Spin conditions in density-matrix bounds: MnC, (9e, 9o)

The bond length is set to 1.55 Å. H is the Coulomb Hamiltonian of 9 electrons in the 9 natural orbitals of a CASSCF/def2-SVP solution, averaged equally over ²A₂ and ⁴A₂, with 11 inner orbitals (7 a₁, 2 b₁, 2 b₂) kept full. This finite model is defined by its integrals in double precision, and its lower bounds say nothing about the continuum.

Orbitals (C2v labels; main atomic weights):
1 (a₁): σ; Mn 3d 60%, C 2p 36%
2 (b₁), 3 (b₂): π; Mn 3d 57%, C 2p 42%
4 (a₁): σ on Mn; Mn 4s 82%, C 2p 8%
5 (a₁), 6 (a₂): Mn 3dδ
7 (b₁), 8 (b₂): π*; C 2p 55%, Mn 3d 43%
9 (a₁): σ*; C 2p 54%, Mn 3d 33%

The determinant Φ with occupations |222120000⟩ and unpaired spins up lies at −1187.0156 hartree. E is H's lowest doublet eigenvalue, in millihartree (mEh) from there, and −E will be called the correlation energy. How much does each way of imposing the spin tighten the lower bound, and can the bounds order the doublet and the quartet of this H?

Energy bounds are rounded outwards (lower ones down, upper ones up). The gaps and percentages that follow come from the printed numbers.

⟨H⟩ is linear in the one- and two-electron density matrices (the moments), so its minimum under conditions that every state obeys is a lower bound, here certified in interval arithmetic. The minimizing moments are called the optimum. With annihilators a, occupations n = a†a and their total N, ⟨B†B⟩ ≥ 0 for any linear combination B of monomials aa (D), a†a† (Q) or a†a (G). For aaa (T1) or a†aa (T2), the three-electron terms cancel in ⟨B†B + BB†⟩ ≥ 0. T2′ is ⟨B†B + CC†⟩ ≥ 0, where C is of type a†aa and B adds single annihilators to it.

Full CI (2,196 ²A₂ functions) gives a state Ψ with the leading weights |222111000⟩ 0.682, |212111100⟩ 0.040, |221111010⟩ 0.040, |202111200⟩ 0.032, |220111020⟩ 0.032, |211111110⟩ 0.028 and occupations 1.831, 1.780, 1.780, 1.011, 1.001, 1.001, 0.220, 0.220, 0.157. By symmetry Φ has no weight in it, so the correlation energy here includes a change of configuration. Another doublet lies only about 51 mEh higher, so an optimum may resemble a mixture of states more than Ψ. Ψ proves E ≤ −349.23 and is numerically exact, so a lower bound's gap to that is its own slack. The lowest quartet (⁴A₂, led by |222111000⟩ 0.677, |212111100⟩ 0.042) is at most −371.07 and the lowest sextet (⁶A₂, led by |212111100⟩ 0.353, |221111010⟩ 0.353) is at most −271.6.

With only ⟨X(N − 9)⟩ = 0, for X = 1 or a†a, every spin is admitted, so the quartet caps the bound at −371.07. ⟨X(S_z − 1/2)⟩ = 0 admits every S ≥ 1/2, so the quartet caps that bound at −371.07. ⟨S²⟩ = 3/4 can also be put on spin-averaged moments. One can also fix ⟨S²⟩ together with any S_z of the doublet. In the top component, S_z = 1/2, which is Ψ's and has 5 ↑ and 4 ↓ electrons, ⟨S₋S₊⟩ = 3/4 − 1/2×3/2 = 0, so ⟨XS₊⟩ = 0 as well.

Lower bounds on E, with gaps over the correlation energy (– was not run):
imposed | moments | DQG | DQG+T1 | DQG+T1+T2′ | seconds | ⟨S²⟩ at DQG
no spin | 498 | −421.6 (21%) | −401.6 (15%) | −378.9 (8.5%) | 0.2/0.6/4.6 | 3.81
S², averaged | 498 | −399.9 (15%) | −382.6 (9.6%) | −356.96 (2.2%) | 0.3/0.7/4.6 | 0.75
S_z = 1/2 alone | 1,279 | −418.6 (20%) | −397.9 (14%) | – | 2.9/8.4 | 3.80
S², S_z = 1/2, S₊ | 1,279 | −391.6 (12%) | −375.1 (7.4%) | −355.45 (1.8%) | 2.2/4.3/40 | 0.75

The top component closes 16% of the averaged DQG gap.

With S_z = 1/2 alone, the DQG optimum breaks ⟨XS₊⟩ = 0 for X = a†₆↓a₆↑.
term of XS₊ | Ψ | that optimum
a†₁↑a†₆↓a₆↑a₁↓ | −0.006 | 0.010
a†₂↑a†₆↓a₆↑a₂↓ | −0.008 | 0.000
a†₃↑a†₆↓a₆↑a₃↓ | −0.008 | 0.000
a†₄↑a†₆↓a₆↑a₄↓ | −0.307 | 0.302
a†₅↑a†₆↓a₆↑a₅↓ | 0.166 | 0.360
n₆↓ − n₆↑n₆↓ | 0.188 | 0.364
a†₆↓a†₇↑a₇↓a₆↑ | −0.009 | 0.003
a†₆↓a†₈↑a₈↓a₆↑ | −0.009 | 0.003
a†₆↓a†₉↑a₉↓a₆↑ | −0.008 | −0.004
sum | −0.001 (0 before rounding) | 1.038

Even in the top component, the DQG optimum violates T1, for example on orbitals 1 [σ], 6 [Mn 3dδ] and 9 [σ*]. Take B₁ = a₆↓a₁↓a₁↑ and B₂ = a₉↓a₆↑a₁↓ (braces are anticommutators).
rounded mean of | Ψ | DQG
{B₁†, B₁} = n₁↑n₁↓n₆↓ + (1−n₁↑)(1−n₁↓)(1−n₆↓) = 1 − n₁↑ − n₁↓ − n₆↓ + n₁↑n₁↓ + n₁↑n₆↓ + n₁↓n₆↓ | 0.190 | 0.168
{B₂†, B₂} = n₁↓n₆↑n₉↓ + (1−n₁↓)(1−n₆↑)(1−n₉↓) | 0.024 | 0.005
{B₁†, B₂} = −[n₁↓ + (1−n₁↓)]a†₁↑a†₆↓a₉↓a₆↑ = −a†₁↑a†₆↓a₉↓a₆↑ | −0.052 | −0.061
In the last column the cross term's size exceeds the Cauchy–Schwarz limit √(0.168×0.005) = 0.029. For B = B₁ + 2B₂, ⟨B†B + BB†⟩ = 0.168 + 4×0.005 − 4×0.061 = −0.056, against 0.078 in Ψ. Alone, this 2×2 block gains next to nothing.

There too, the DQG optimum violates T2, for example on orbitals 1 [σ], 6 [Mn 3dδ] and 9 [σ*]. Take B₁ = a†₆↑a₁↓a₁↑ and B₂ = a†₆↓a₉↓a₁↓.
rounded mean of | Ψ | DQG
{B₁†, B₁} = n₁↑n₁↓(1−n₆↑) + (1−n₁↑)(1−n₁↓)n₆↑ = n₆↑ + n₁↑n₁↓ − n₁↑n₆↑ − n₁↓n₆↑ | 0.191 | 0.172
{B₂†, B₂} = n₁↓(1−n₆↓)n₉↓ + (1−n₁↓)n₆↓(1−n₉↓) | 0.024 | 0.004
{B₁†, B₂} = −[n₁↓ + (1−n₁↓)]a†₁↑a†₆↓a₉↓a₆↑ = −a†₁↑a†₆↓a₉↓a₆↑ | −0.052 | −0.061
In the last column the cross term's size exceeds the Cauchy–Schwarz limit √(0.172×0.004) = 0.026. For B = B₁ + 2B₂, ⟨B†B + BB†⟩ = 0.172 + 4×0.004 − 4×0.061 = −0.056, against 0.079 in Ψ. Alone, this 2×2 block gains next to nothing.

With averaged moments, the DQG optimum violates T1, for example on orbitals 1 [σ], 4 [σ on Mn] and 9 [σ*]. For B = a₉↑a₄↑a₁↑, {B†, B} = n₁↑n₄↑n₉↑ + (1−n₁↑)(1−n₄↑)(1−n₉↑) = 1 − n₁↑ − n₄↑ − n₉↑ + n₁↑n₄↑ + n₁↑n₉↑ + n₄↑n₉↑ has the mean 0.011 in the averaged Ψ, but −0.019 in that optimum.

The quartet is bounded with averaged moments and ⟨S²⟩ = 15/4. With the top component's bounds and the two trial energies, that encloses its height above the doublet.
conditions | quartet ≥ | at least | at most
DQG | −421.6 | −421.6 − (−349.23) = −72.37 | −371.07 − (−391.6) = 20.53
DQG+T1 | −398.1 | −398.1 − (−349.23) = −48.87 | −371.07 − (−375.1) = 4.03
DQG+T1+T2′ | −378.77 | −378.77 − (−349.23) = −29.54 | −371.07 − (−355.45) = −15.62
DQG+T1+T2′ proves that the quartet is the lower of the two in these orbitals, and the last rung pins the splitting to a width of 13.92, or 64% of the trial energies' difference.